Lowest level of an undecomino with free and repulsive walls

· A B · ·
C D E F ·
G H I J K

In the union of these 11 unit squares, a particle has the energy ∫|∇ψ|² + ∮αψ², so that ∂ψ/∂n + αψ = 0 on the boundary. Here α = 2 along the left of CG, the top of F and the top of K; and α = 0 (free, or Neumann) on every other wall. Bound the lowest eigenvalue λ, in the continuum. Also bound s = ∫ψ² over the walls with α = 2, for the normalized ground state.

Bounds are rounded outwards (lower ones down, upper ones up). Gaps and the bounds on s come from the printed numbers.

A constant ψ gives λ ≤ (2×4)/11 = 8/11. Along a straight run of squares, the energy per unit probability is at least the lowest level of an interval with the same length and end coefficients.

direction | runs | length | α at the ends | level ≥
along x | AB | 2 | 0, 0 | 0
along x | CDEF | 4 | 0, 2 | 0.122
along x | GHIJK | 5 | 0, 2 | 0.081
along y | ADH, BEI | 3 | 0, 0 | 0
along y | CG | 2 | 0, 0 | 0
along y | FJ | 2 | 0, 2 | 0.399
along y | K | 1 | 0, 2 | 1.159

No square's two runs are cheaper than A's, so slicing gives only λ ≥ 0.

From above, try a piecewise bilinear ψ with these corner values:

 · 19 18 18  ·  ·
 5 15 17 11  3  ·
 5 13 16 13  8  3
 5 12 16 14 10  8

Summed over A to K, ∫|∇ψ|² = (48 + 186 + 496 + 52 + 132 + 336 + 340 + 76 + 40 + 136 + 156)/6 = 333 and ∫ψ² = (10734 + 9300 + 3496 + 8398 + 7374 + 2922 + 2926 + 7348 + 7852 + 4624 + 1968)/36 = 3719/2. The integral of ψ² is 410/3 where α = 2. So λ ≤ 3638/11157 ≤ 0.3261.

Hersch's method gives each shared edge its own number p, and adds p∫ψ² over that edge to the energy on one side and −p∫ψ² on the other, which changes nothing in total. Each square then separates into intervals with these Robin coefficients at their ends (α at walls), and λ is at least the lowest square's level. The table gives each interval's two coefficients and its ground state, with rounded constants and coordinates measured within the square, and adds up the exact levels, each rounded down.

square | x ends: ground state | y ends: ground state | level ≥
A | (0, 0.01): cos(0.0998x) | (0.27, 0): cos(0.497(1−y)) | 0.009 + 0.247 = 0.256
B | (−0.01, 0): cosh(0.100(1−x)) | (0.3, 0): cos(0.522(1−y)) | −0.011 + 0.272 = 0.261
C | (2, −0.58): sin(0.419x + 0.21) | (0.09, 0): cos(0.296(1−y)) | 0.175 + 0.087 = 0.262
D | (0.58, −0.01): cos(0.687x − 0.70) | (0.1, −0.27): cosh(0.457y + 0.22) | 0.471 − 0.209 = 0.262
E | (0.01, 0.71): cos(0.763x − 0.013) | (0.01, −0.3): cosh(0.569y + 0.018) | 0.581 − 0.324 = 0.257
F | (−0.71, 0): cosh(0.956(1−x)) | (0.01, 2): sin(1.08(1−y) + 0.50) | −0.915 + 1.174 = 0.259
G | (2, −0.49): sin(0.591x + 0.29) | (0, −0.09): cosh(0.305y) | 0.349 − 0.093 = 0.256
H | (0.49, −0.05): cos(0.601x − 0.68) | (0, −0.1): cosh(0.322y) | 0.361 − 0.104 = 0.257
I | (0.05, 0.23): cos(0.516x − 0.097) | (0, −0.01): cosh(0.100y) | 0.266 − 0.011 = 0.255
J | (−0.23, 0.7): cos(0.516x + 0.42) | (0, −0.01): cosh(0.100y) | 0.266 − 0.011 = 0.255
K | (−0.7, 0): cosh(0.948(1−x)) | (0, 2): cos(1.08y) | −0.898 + 1.159 = 0.261

Hence λ ≥ 0.255, set by I and J. Subdividing tightens this. Each row below uses the optimal p on its grid for the lower bound, and Rayleigh–Ritz with piecewise biquadratic functions for the upper one. Graded parts grow as 1:3:5:… from both ends.

parts per side | numbers p | functions | lower | upper | gap/upper | time
1 | 14 | 61 | 0.259 | 0.288 | 10% | 7 ms
2 equal | 72 | 209 | 0.269 | 0.283 | 4.9% | 20 ms
4 graded | 320 | 769 | 0.2768 | 0.2805 | 1.3% | 30 ms
8 graded | 1344 | 2945 | 0.27911 | 0.28009 | 0.35% | 0.1 s
16 graded | 5504 | 11521 | 0.27976 | 0.28002 | 0.093% | 0.5 s

If α = 2 is changed to β, the old ground state shows that the new level is at most 0.28002 + (β − 2)s.

β | lower | upper | hence
1 | 0.20370 | 0.20390 | s ≤ 0.0764
1.8 | 0.26853 | 0.26893 | s ≤ 0.0575
2.2 | 0.28934 | 0.28983 | s ≥ 0.0466
3 | 0.31906 | 0.31973 | s ≥ 0.0390

The best biquadratic trial state has s = 0.0520, with 40.5% along the top of F, 40.3% along the left of CG and 19.2% along the top of K.